Bottom of the lowest band, from local energies, in a body-centred tetragonal lattice with space group I4cm

A particle in the infinite continuum has H = −∇² + V, where

V = −0.3 C₁ + 0.3 C₂
C₁ = sin 2z
C₂ = sin 2x sin y cos z − sin x sin 2y cos z

The coordinates are the phases bᵢ·r of the conventional cell's reciprocal basis, so ∇² = ∂x² + ∂y² + 0.25∂z², with energies in units of ħ²b₁²/2m. Reciprocal vectors G = (h, j, l) have integer entries with h + j + l even, and |G|² = h² + j² + 0.25l². Bound the least energy E₀, which is measured from V's mean.

Bounds are rounded outwards (lower ones down, upper ones up). Percentages come from the printed numbers.

Term by term V ≥ −(0.3×1 + 0.3×2) = −0.9, and subdividing the cell proves V ≥ v = −0.662. To improve on E₀ ≥ −0.662, write H = (∇ + ∇S)†·(∇ + ∇S) + ε, with S real and periodic. Here ε = V + ∇²S − |∇S|² is the local energy of exp(−S). The first term is nonnegative and annihilates exp(−S), so min ε ≤ E₀ ≤ max ε (Barta).

Build S from C₁ and C₂. Each symmetrized wave C below has −∇²C = tC, so its coefficient in ∇Cᵢ·∇Cⱼ is that in CᵢCⱼ times (tᵢ + tⱼ − t)/2.

wave | t | size at most
C₁ | 1 | 1
C₂ | 5.25 | 2
C₃ = cos 2z | 1 | 1
C₄ = cos x cos y | 2 | 1
C₅ = cos x cos y cos 2z | 3 | 1
C₆ = cos 2x + cos 2y | 4 | 2
C₇ = cos 4z | 4 | 1
C₈ = cos 2x cos 2z + cos 2y cos 2z | 5 | 2
C₉ = sin 2x sin y sin z − sin x sin 2y sin z | 5.25 | 2
C₁₀ = sin 2x sin y sin 3z − sin x sin 2y sin 3z | 7.25 | 2
C₁₁ = cos 3x cos y + cos x cos 3y | 10 | 2
C₁₂ = cos 3x cos y cos 2z + cos x cos 3y cos 2z | 11 | 2
C₁₃ = cos 4x + cos 4y | 16 | 2
C₁₄ = cos 4x cos 2z + cos 4y cos 2z | 17 | 2
C₁₅ = cos 3x cos 3y | 18 | 1
C₁₆ = cos 3x cos 3y cos 2z | 19 | 1
C₁₇ = cos 4x cos 2y + cos 2x cos 4y | 20 | 2
C₁₈ = cos 4x cos 2y cos 2z + cos 2x cos 4y cos 2z | 21 | 2

C₁² = 1/2 − (1/2) C₇, so |∇C₁|² = 1/2 + (1/2) C₇
C₁C₂ = (1/2) C₉ + (1/2) C₁₀, so ∇C₁·∇C₂ = (1/4) C₉ − (1/4) C₁₀
C₂² = 1/4 + (1/4) C₃ − (1/4) C₄ − (1/4) C₅ − (1/8) C₆ − (1/8) C₈ + (1/4) C₁₁ + (1/4) C₁₂ − (1/8) C₁₃ − (1/8) C₁₄ − (1/4) C₁₅ − (1/4) C₁₆ + (1/8) C₁₇ + (1/8) C₁₈, so |∇C₂|² = 21/16 + (19/16) C₃ − (17/16) C₄ − (15/16) C₅ − (13/32) C₆ − (11/32) C₈ + (1/16) C₁₁ − (1/16) C₁₂ + (11/32) C₁₃ + (13/32) C₁₄ + (15/16) C₁₅ + (17/16) C₁₆ − (19/32) C₁₇ − (21/32) C₁₈

For S = s₁C₁ + s₂C₂, ε has mean −0.5 s₁² − 1.3125 s₂², and its terms include C₁ times −0.3 − s₁ and C₂ times 0.3 − 5.25 s₂.

The coefficients −0.3 and 2/35 would make ∇²S cancel V. Tuned for a term-by-term estimate, S = −0.3 C₁ + 0.057 C₂ gives
ε = −0.0492643125 + 0.00075 C₂ − 0.0038581875 C₃ + 0.0034520625 C₄ + 0.0030459375 C₅ + 0.00131990625 C₆ − 0.045 C₇ + 0.00111684375 C₈ + 0.00855 C₉ − 0.00855 C₁₀ − 0.0002030625 C₁₁ + 0.0002030625 C₁₂ − 0.00111684375 C₁₃ − 0.00131990625 C₁₄ − 0.0030459375 C₁₅ − 0.0034520625 C₁₆ + 0.00192909375 C₁₇ + 0.00213215625 C₁₈.
The waves add up to at most 0.11624 in size, so E₀ ≥ −0.1656.

Tuned for the true minimum, S = −0.24 C₁ + 0.056 C₂ gives
ε = −0.032916 − 0.06 C₁ + 0.006 C₂ − 0.003724 C₃ + 0.003332 C₄ + 0.00294 C₅ + 0.001274 C₆ − 0.0288 C₇ + 0.001078 C₈ + 0.00672 C₉ − 0.00672 C₁₀ − 0.000196 C₁₁ + 0.000196 C₁₂ − 0.001078 C₁₃ − 0.001274 C₁₄ − 0.00294 C₁₅ − 0.003332 C₁₆ + 0.001862 C₁₇ + 0.002058 C₁₈.
Subdivision proves −0.0970 ≤ ε ≤ 0.067 everywhere.

Since min ε is concave in S, it can be maximized numerically, and then proved by subdivision. The listed waves join S in order of their terms' sizes in the last ε above. The shortfall is measured from the upper end of −0.0476642 ≤ E₀ ≤ −0.0476641, which Ritz's method and a Schur complement give in 534 fully symmetric functions (the ground state is positive, so it has that symmetry).

waves in S | rounded coefficients of C₁, C₂ | E₀ ≥ | relative shortfall | time
C₁ and C₂ | −0.24, 0.056 | −0.0968 | 103% | 0.1 s
+ C₇, C₉ | −0.28, 0.056 | −0.0691 | 45% | 0.2 s
+ C₃, C₁₀, C₁₈ | −0.29, 0.057 | −0.0616 | 29% | 0.3 s
+ C₄, C₅, C₁₅, C₁₆, C₁₇ | −0.29, 0.057 | −0.0557 | 17% | 0.6 s
+ C₆, C₈, C₁₁, C₁₂, C₁₃, C₁₄ | −0.29, 0.057 | −0.0529 | 11% | 0.7 s
+ 18 more from the previous row's ε | −0.29, 0.057 | −0.0492 | 3.2% | 1.2 s

Second-order perturbation theory gives −0.3²×(1/2)/1 − 0.3²×(1/4)/5.25 ≈ −0.04929, which is provably too low, by about 3.4% of |E₀|.

Scale V by λ, and compare the first row's bound and relative shortfall with those of the Schur complement on the 13 functions of least t, which lowers λV among the rest to a floor proved afresh for each λ. Barta's bounds use the unrounded coefficients.

λ | E₀ at most | floor of λV | rounded coefficients in S | Barta | Schur
0.25 | −0.0030735438 | −0.166 | −0.073, 0.014 | −0.00720 (134%) | −0.0030735531 (0.00030%)
1 | −0.0476641 | −0.662 | −0.24, 0.056 | −0.0968 (103%) | −0.0476731 (0.019%)
4 | −0.5763 | −2.65 | −0.59, 0.20 | −0.905 (57%) | −0.5817 (0.94%)
16 | −4.54 | −10.6 | −1.2, 0.56 | −6.06 (33%) | −6.30 (39%)

Barta's bound is the higher only at λ = 16.